Quantum bond vibrations in a C₂₆H₁₆ skeleton with six six-membered rings

In a Su–Schrieffer–Heeger model without Coulomb terms, 26 π electrons in all, each of spin ½, move on 26 carbon atoms, bonded along 1–2–3–4–5–6–7–8–9–10–11–12–13–14–1, 4–13, 6–11, 7–18–17–16–15–8, 15–22–21–20–19–16, 20–26–25–24–23–21. The one-electron matrix h has −t on each of the 31 bonds, and each t is the coordinate of its own untruncated oscillator, with the potential (t − 1)²/κ and the quantum ω. In units of an unstrained bond's hopping, κ = 0.6 and ω = 0.05. Enclose the ground energy E, counted from the free oscillators' zero-point energy.

Bounds are rounded outwards (lower ones down, upper ones up), and both terms of a bond's energy are rounded so as to lower it. The tables' gaps come from the printed numbers.

At t = 1, det(x + h) = (x − 1)(x + 1)(x¹² − 15x¹⁰ − 2x⁹ + 82x⁸ + 19x⁷ − 204x⁶ − 57x⁵ + 236x⁴ + 64x³ − 112x² − 20x + 15)(x¹² − 15x¹⁰ + 2x⁹ + 82x⁸ − 19x⁷ − 204x⁶ + 57x⁵ + 236x⁴ − 64x³ − 112x² + 20x + 15). The occupied Hückel levels are −2.543, −2.358, −2.125, −1.826, −1.534, −1.472, −1.347, −1.217, −1.116, −1.000, −0.787, −0.570, −0.348, which before rounding give −36.484. A Lewis structure that doubles 1–14, 2–3, 4–13, 5–6, 7–8, 9–10, 11–12, 15–22, 16–19, 17–18, 20–26, 21–23, 24–25, at t = 1.6, gives E ≤ −13·2.6 = −33.8.

At any geometry the electrons' energy is at least −tr|X|, with X = h − μ, and tr|X| ≤ tr(A + XA⁻¹X)/2 for every matrix A > 0. That is quadratic in the t's, so H lies above a set of softened harmonic oscillators. For μ = 0 and a diagonal A, each atom adds −A/2. A bond gains −ct², with c the mean of 1/A on its two atoms, and its ground energy is −c/(1 − κc) + (ω/2)(√(1 − κc) − 1).
A = 2.1, as in McClelland's bound, gives E ≥ −26·1.05 − 31(0.6667 + 0.0039) = −48.0886. Better, take A = 2 on the 16 atoms with two bonds and 2.4 on the ten atoms with three bonds:
eight bonds of type 2–2: c = 1/2, 1 − κc = 7/10, energy −0.7143 − 0.0041
16 bonds of type 2–3: c = 11/24, 1 − κc = 29/40, energy −0.6322 − 0.0038
seven bonds of type 3–3: c = 5/12, 1 − κc = 3/4, energy −0.5556 − 0.0034
So E ≥ −(16·2 + 10·2.4)/2 − 8·0.7184 − 16·0.636 − 7·0.559 = −47.8362.

From above, relaxing the bonds to t = 1 + κp, with p the bond order, moves the levels to −3.39, −3.17, −2.86, −2.48, −2.10, −2.01, −1.87, −1.69, −1.47, −1.36, −1.08, −0.85, −0.55, at an elastic cost of 6.645. From the unrounded levels, that determinant gives E ≤ −43.099, and mixing in states with one phonon and one electron–hole pair gives E ≤ −43.144 (50 ms). The unrounded levels' HOMO–LUMO gap goes from 0.696 to 1.093. The tables give upper minus lower bound relative to the upper bound's gain over Hückel, here 6.660. The choice A = |X|, with μ at the Fermi level, makes the inequality exact at one geometry. At the relaxed one its diagonal is 1.85, 1.85, 1.79, 2.14, 1.71, 2.11, 2.07, 2.07, 1.81, 1.78, 2.14, 1.70, 2.15, 1.79, 2.11, 2.14, 1.78, 1.81, 1.70, 2.15, 2.14, 1.71, 1.79, 1.85, 1.85, 1.79. The first two rows are worked above, and each later bound is a separate certificate with a full matrix A.
A | E ≥ | gap
a number | −48.0886 | 74%
by number of bonds | −47.8362 | 70%
|X| with every t ≈ 1.35 | −43.392 | 3.7%
|X| at the relaxed geometry | −43.275 | 2.0%
optimized (20 ms) | −43.274 | 2.0%

At the relaxed geometry the comparison potential touches the true one and is convex, so for classical nuclei that geometry is the global minimum (to 10⁻⁶ in energy). The optimized A leaves frequencies of 0.68 to 0.86 times ω. Against the determinant it loses 0.175, 0.60% of that in the potential's minimum and 99.40% in zero-point energy, while the phonon admixture gains 0.045. Uncertified:
bonds | Hückel p | relaxed t | mean t in the lower bound
1–2, 24–25 | 0.59 | 1.33 | 1.33
1–14, 2–3, 23–24, 25–26 | 0.73 | 1.46 | 1.45
3–4, 13–14, 20–26, 21–23 | 0.54 | 1.31 | 1.31
4–5, 21–22 | 0.59 | 1.36 | 1.36
4–13, 6–11, 15–16, 20–21 | 0.49 | 1.30 | 1.30
5–6, 15–22 | 0.64 | 1.39 | 1.39
6–7, 8–15 | 0.46 | 1.27 | 1.27
7–8 | 0.59 | 1.38 | 1.37
7–18, 8–9 | 0.53 | 1.30 | 1.30
9–10, 17–18 | 0.76 | 1.47 | 1.47
10–11, 16–17 | 0.51 | 1.29 | 1.29
11–12, 16–19 | 0.62 | 1.38 | 1.38
12–13, 19–20 | 0.60 | 1.36 | 1.36

one change | range of relaxed t | E ≥, relaxed A | E ≥, optimized A | E ≤ | gap
ω = 0.03 | as above | −43.205 | −43.205 | −43.126 | 1.2%
ω = 0.3 | as above | −44.153 | −44.118 | −43.334 | 11%
ω = 0.5 | as above | −44.854 | −44.765 | −43.457 | 19%
ω = 1 | as above | −46.609 | −46.300 | −43.702 | 36%
κ = 0.1 | 1.05 to 1.08 | −37.618 | −37.618 | −37.592 | 2.3%
κ = 0.2 | 1.09 to 1.15 | −38.750 | −38.750 | −38.700 | 2.3%
κ = 0.3 | 1.14 to 1.23 | −39.882 | −39.881 | −39.810 | 2.1%
κ = 1.2 | 1.50 to 1.99 | −50.075 | −50.073 | −49.846 | 1.7%
κ = 1.5 | 1.61 to 2.26 | −53.491 | −53.487 | −53.220 | 1.6%